A sum of squares for a compass model on an infinite chain of period four

Each site has a spin ½ with Pauli matrices X, Y, Z, and a string is a product of these. H is the sum of h over all shifts of the site numbers by multiples of 4. Enclose the ground-state energy per cell, e₀, for
  (a) h = −4Z₁Z₂ − 2X₂X₃ − Z₃Z₄ − X₄X₅
  (b) h = −3X₁X₂ − Z₂Z₃ + 3X₃X₄ + 3Z₄Z₅
  (c) h = X₁X₂ + 2Z₂Z₃ + 2X₃X₄ + 2Z₄Z₅

Bounds are rounded outwards (lower ones down, upper ones up). Unless stated otherwise, percentages come from the rounded numbers as printed.

(a) Giving each term its own lowest eigenvalue, e₀ ≥ −8. The aim is to write the energy as a constant plus squares A†A, whose means cannot be negative. H is unchanged by shifts. Average the ground state over them, and write ≃ between operators that then have equal means. In A†A, two strings with real coefficients leave a cross term only if they commute, and a relative factor i reverses that. Take
  A₁ = 8 − 9Z₃Z₄ + 3iZ₁Y₂X₃ + 4iZ₃Y₄X₅
    A₁†A₁ = 170 − 144Z₃Z₄ + 54Z₁Y₂Y₃Z₄ − 72X₄X₅
  A₂ = 10X₂ − 6X₃ + 9iZ₁Y₂ − iY₃Z₄
    A₂†A₂ = 218 − 120X₂X₃ − 180Z₁Z₂ − 12Z₃Z₄ − 18Z₁Y₂Y₃Z₄
  A₃ = 3X₄ − 6X₅ − 5iY₅Z₆
    A₃†A₃ = 70 − 36X₄X₅ − 60Z₅Z₆ ≃ 70 − 36X₄X₅ − 60Z₁Z₂
Let W = A₁†A₁ + 3A₂†A₂ + 3A₃†A₃, and compare it with the energy term by term:
operator | coefficient in W | in 180h
Z₁Z₂ | 3·(−180) + 3·(−60) = −720 | −720
X₂X₃ | 3·(−120) = −360 | −360
Z₃Z₄ | −144 + 3·(−12) = −180 | −180
X₄X₅ | −72 + 3·(−36) = −180 | −180
Z₁Y₂Y₃Z₄ | 54 + 3·(−18) = 0 | 0
1 | 170 + 3·218 + 3·70 = 1034 | 0
So 180h ≃ W − 1034. As ⟨W⟩ ≥ 0, e₀ ≥ −517/90 ≥ −5.7445.

For an upper bound, start from the uniform mixture with Z₁Z₂ = Z₃Z₄ = 1, repeated every four sites. With c = cos θ and s = sin θ, U = exp(iθG/2) has U†PU = cP + i·sPG if P anticommutes with G. Apply U, with all its repeats, in turn for
  G = X₂Y₃Z₄, c₁ = 12/13, s₁ = −5/13
  G = Z₃Y₄X₅, c₂ = 40/41, s₂ = −9/41
Only products of the fixed strings have nonzero means in the starting state, so ⟨Z₁Z₂⟩ = ⟨Z₃Z₄⟩ = c₁c₂ = 480/533, ⟨X₂X₃⟩ = −s₁c₂ = 200/533, ⟨X₄X₅⟩ = −c₁s₂ = 108/533. This gives ⟨h⟩ = −4·(480/533) − 2·(200/533) − 480/533 − 108/533 = −2908/533 ≤ −5.4559.

Hence −5.7445 ≤ e₀ ≤ −5.4559, a gap of 5.3% of the trial energy's depth below the spectrum's mean (at 0). A ring of 12 sites gives −5.529 (uncertified). Of the unrounded lower bound's slack in that ring, in shares rounded to add up, the squares in turn hold 27%, 26%, 47%.

(b) Term by term, e₀ ≥ −10. Average as before. Take
  A₁ = 4 + 5X₃X₄ + 2iZ₂Y₃X₄ + 2iZ₄Y₅X₆
    A₁†A₁ = 49 + 40X₃X₄ − 20Z₂Z₃ + 20X₃Y₄Y₅X₆
  A₂ = 2Z₄ + 3Z₅ + iX₃Y₄ − 2iY₅X₆
    A₂†A₂ = 18 + 12Z₄Z₅ + 4X₃X₄ − 12X₅X₆ − 4X₃Y₄Y₅X₆ ≃ 18 + 12Z₄Z₅ + 4X₃X₄ − 12X₁X₂ − 4X₃Y₄Y₅X₆
Let W = A₁†A₁ + 5A₂†A₂:
operator | in W | in 20h
X₁X₂ | 5·(−12) = −60 | −60
Z₂Z₃ | −20 | −20
X₃X₄ | 40 + 5·4 = 60 | 60
Z₄Z₅ | 5·12 = 60 | 60
X₃Y₄Y₅X₆ | 20 + 5·(−4) = 0 | 0
1 | 49 + 5·18 = 139 | 0
So 20h ≃ W − 139. Thus e₀ ≥ −6.95.

For an upper bound, take these blocks side by side (unnormalized, with Z = 1 on ↑), repeated every four sites:
  |↑⟩ − |↓⟩ on site 3, with ⟨X₃⟩ = −1, ⟨Z₃⟩ = 0
  3|↑↑↑⟩ − 3|↑↑↓⟩ − 5|↑↓↑⟩ + 5|↑↓↓⟩ + 5|↓↑↑⟩ − 5|↓↑↓⟩ − 3|↓↓↑⟩ + 3|↓↓↓⟩ on sites 4, 5 and 6, with ⟨X₄⟩ = ⟨X₅X₆⟩ = 15/17, ⟨Z₆⟩ = 0, ⟨Z₄Z₅⟩ = −8/17
A term's mean is the product of its parts' means in the blocks. This gives ⟨h⟩ = −3·(15/17) + 3·(−1)·(15/17) + 3·(−8/17) = −114/17 ≤ −6.7058.

Hence −6.95 ≤ e₀ ≤ −6.7058, a gap of 3.6% of the trial energy's depth below the spectrum's mean (at 0). A ring of 12 sites gives −6.820. The squares hold 56%, 44%.

(c) Term by term, e₀ ≥ −7. Average as before. Take
  A₁ = 5 + 6Z₂Z₃ + 3iX₁Y₂Z₃ + 2iX₃Y₄Z₅
    A₁†A₁ = 74 + 60Z₂Z₃ + 36X₁X₂ − 24Z₂Y₃Y₄Z₅
  A₂ = 5 + 6Z₄Z₅ + 2iZ₂Y₃X₄ + 3iZ₄Y₅X₆
    A₂†A₂ = 74 + 60Z₄Z₅ − 24Z₂Y₃Y₄Z₅ + 36X₅X₆ ≃ 74 + 60Z₄Z₅ − 24Z₂Y₃Y₄Z₅ + 36X₁X₂
  A₃ = 10X₃ + 9X₄ − 6iZ₂Y₃ − 5iY₄Z₅
    A₃†A₃ = 242 + 180X₃X₄ + 120Z₂Z₃ + 90Z₄Z₅ + 60Z₂Y₃Y₄Z₅
Let W = 2A₁†A₁ + 3A₂†A₂ + 2A₃†A₃:
operator | in W | in 180h
X₁X₂ | 2·36 + 3·36 = 180 | 180
Z₂Z₃ | 2·60 + 2·120 = 360 | 360
X₃X₄ | 2·180 = 360 | 360
Z₄Z₅ | 3·60 + 2·90 = 360 | 360
Z₂Y₃Y₄Z₅ | 2·(−24) + 3·(−24) + 2·60 = 0 | 0
1 | 2·74 + 3·74 + 2·242 = 854 | 0
So 180h ≃ W − 854. Thus e₀ ≥ −427/90 ≥ −4.7445.

For an upper bound, start from the uniform mixture with Z₂Z₃ = Z₄Z₅ = −1, repeated every four sites. Apply U, with all its repeats, in turn for
  G = Z₂Y₃X₄, c₁ = 15/17, s₁ = −8/17
  G = X₁Y₂Z₃, c₂ = 40/41, s₂ = −9/41
Then ⟨X₁X₂⟩ = c₁s₂ = −135/697, ⟨Z₂Z₃⟩ = ⟨Z₄Z₅⟩ = −c₁c₂ = −600/697, ⟨X₃X₄⟩ = s₁c₂ = −320/697. This gives ⟨h⟩ = −135/697 + 2·(−600/697) + 2·(−320/697) + 2·(−600/697) = −3175/697 ≤ −4.5552.

Hence −4.7445 ≤ e₀ ≤ −4.5552, a gap of 4.2% of the trial energy's depth below the spectrum's mean (at 0). A ring of 12 sites gives −4.643. The squares hold 30%, 45%, 25%.